Second-order bounds on the dipole moment μ_z of GeP

GeP has a bond of 2.16 Å, with z pointing from Ge to P. Ĥ is the Coulomb Hamiltonian of 9 electrons (38 more are frozen) in 8 orbitals: 10σ² 11σ² 12σ² 5π³ of Hartree–Fock (ROHF) in cc-pVTZ, and the 3 virtual combinations closest to the STO-3G space. Its rounded integrals define a finite-basis problem, not the continuum one. Energies are in Eh, with totals counted from E(ROHF) = −2416.112 Eh. The spin-averaged Fock levels are 10σ −0.784 (64% on P), 11σ −0.539 (59% on Ge), 12σ −0.337 (54% on Ge), 5π −0.312/−0.182, 6π 0.110/0.117 and 13σ 0.373 (53% on Ge). Percentages are uncertified weights of orbitals on atoms and, below, of vectors in excitations i → a of the ROHF determinant (only the largest are listed).

ψ is the lowest of 588 ²B₁ states (in C₂v), and A is the dipole moment μ_z, Σqz over all charges q, about the centre of nuclear charge (in D). Operators are projected on these states. Enclose ⟨A⟩ in ψ with a width quadratic in the error of the trial states φ: Ritz vectors in the Hartree–Fock determinant's Krylov spaces. A sharp floor under the second level may be used. Bounds are rounded outwards. Widths are taken from the printed bounds; other table entries, intermediate steps and diagnostics use unrounded values.

As exceptions, shares of the width and ratios quoted in the text come from the printed numbers. The bound s on the sine of φ's angle to ψ is rounded up.

The one-electron matrix of A has the rounded eigenvalues −10.08, −6.49 (×2), −4.57, 0.53, 2.7, 2.84, 6.85, and the frozen electrons add 22.03. Filling the unrounded ones from either end with 5 up spins and 4 down spins gives A₋ = −32.7 ≤ A ≤ A₊ = 43.4. The second ²B₁ level (93% 5π → 6π), rounded down, is β = 0.089. A verified Cholesky factorization of Ĥ − β plus a rank-one term proves that only ψ lies below it (this step needs the whole matrix, and is not timed below). Let E and a be the means in φ, r = (Ĥ − E)φ, σ = ‖r‖ and f = (A − a)φ. By Temple and Eckart, the sine of φ's angle to ψ is at most s = σ/√(σ² + (β − E)²).

For x ⊥ φ, subtracting [Ĥ, |x⟩⟨φ| − |φ⟩⟨x|] from A leaves ⟨A⟩ unchanged since ψ is an eigenstate (the hypervirial theorem). In φ, the mean becomes a′ = a − 2⟨r, x⟩ and the spread ρ = ‖f − Kx‖, where K is Ĥ − E projected off φ. Splitting ψ along and across φ then puts ⟨A⟩ between a′ ∓ 2sρ + s²(A∓ − a′ ∓ 2σ‖x‖), and solving Kx ≈ f removes the term linear in s.

Krylov 8 has E = −0.0620 and σ = 0.006605, so s = 0.006605/√(0.006605² + 0.1510²) < 0.0438. It has a = −1.167, ‖f‖ = 7.563 and ⟨r, f⟩ = −0.00388. On f, K has mean 0.49072 and root mean square 0.50269, so the best multiple is x = (0.49072/0.50269²) f = 1.94 f, with ρ = 7.563×√(1 − (0.49072/0.50269)²) ≈ 1.64. With x minimizing ρ among m vectors f, Kf, …:
m | ms | ρ | ‖x‖ | a′ | 2sρ | lower | upper
0 | – | 7.56 | 0 | −1.167 | 0.661 | −1.9 | −0.4
1 | 5 | 1.64 | 14.7 | −1.151 | 0.143 | −1.36 | −0.92
2 | 16 | 1.19 | 15.6 | −1.145 | 0.104 | −1.32 | −0.95
4 | 27 | 0.468 | 17.1 | −1.140 | 0.0409 | −1.25 | −1.01
8 | 41 | 0.0408 | 17.5 | −1.138 | 0.00357 | −1.21 | −1.04
16 | 61 | 0.00162 | 17.5 | −1.139 | 0.000141 | −1.20 | −1.05
32 | 93 | 4.66×10⁻⁷ | 17.5 | −1.139 | 4.07×10⁻⁸ | −1.20 | −1.05

At m = 8 the bounds are −1.138 − 0.00357 − 0.00191×(31.56 + 0.23) and −1.138 + 0.00357 + 0.00191×(44.54 + 0.23). The two terms in ρ are then 4.2% of the width, against 88% at m = 0. The last x is 68% 5π → 6π, 18% 12σ → 13σ and 4.2% 12σ 5π² → 6π² 13σ, and its largest contributions to a′ − a are 0.034 (5π → 6π), −0.0066 (5π² → 6π²) and −0.0056 (12σ → 13σ).

Diagonalization gives −1.1384, from which these errors are counted. Each row uses the first m within 15% of its best width, and the last column divides its width by 0.581, the distance from ROHF's −1.719 to the uncertified true −1.138 (A₋ or A₊ marks a bound no better than that):
φ | dimension | σ | s | error of a | of the last a′ | width at m = 0 | m used | lower | upper | relative width
ROHF | 1 | 0.238 | 0.937 | −0.58 | 0.32 | 76 | 0 | A₋ | A₊ | 130
Krylov 2 | 2 | 0.101 | 0.584 | −0.43 | 0.054 | 45 | 2 | −16 | 18 | 59
Krylov 4 | 4 | 0.0330 | 0.216 | −0.26 | 0.00081 | 10 | 8 | −2.7 | 1.1 | 6.5
Krylov 6 | 6 | 0.0154 | 0.102 | −0.11 | −0.0024 | 4.0 | 8 | −1.48 | −0.66 | 1.4
Krylov 8 | 8 | 0.00661 | 0.0438 | −0.028 | −0.00051 | 1.5 | 8 | −1.21 | −1.04 | 0.29
Krylov 12 | 12 | 0.00123 | 0.00817 | 0.010 | −2.8×10⁻⁵ | 0.26 | 16 | −1.1406 | −1.1354 | 0.0090

For ROHF the commutator gains less than 15%. From Krylov 2 to Krylov 12, s falls 71-fold, the plain width 170-fold and the corrected one 6500-fold. The ROHF value, −1.71926, is first excluded by Krylov 6, and Krylov 12 proves that correlation in this space raises ⟨A⟩ by 0.5786 to 0.5839 D. ⟨A⟩ is negative, as Krylov 6 is the first to prove, so that the P end is the negative one. Of the uncertified shift, 0.581, changes of occupation (chiefly 11σ −0.026, 12σ −0.031, 5π −0.083, 6π +0.119 and 13σ +0.032) supply 0.415. The other 0.166 is off-diagonal, A_pq times the density matrix, with its largest terms from 5π–6π (2×4.22×0.0438 ≈ 0.37), 12σ–13σ (2×4.50×(−0.0380) ≈ −0.34) and 5π–6π (2×3.68×0.0374 ≈ 0.28).

Changing Ge–P from 2.16 Å, with new orbitals, Krylov 12 gives:
Ge–P | ROHF | range | s | m | ρ | a′ | lower | upper
1.90 Å | −0.68 | [−29.4, 39.6] | 0.0037 | 16 | 0.00056 | −0.34520 | −0.34560 | −0.34464
2.50 Å | −2.9 | [−37.3, 49.2] | 0.029 | 8 | 0.051 | −1.983 | −2.016 | −1.938
2.90 Å | −3.95 | [−43, 56.7] | 0.099 | 8 | 0.15 | −2.4 | −2.9 | −1.8
3.50 Å | −3.62 | [−54, 70] | 0.51 | 2 | 1.7 | −1 | −17 | 20

So ⟨A⟩ falls at each step up to 2.50 Å.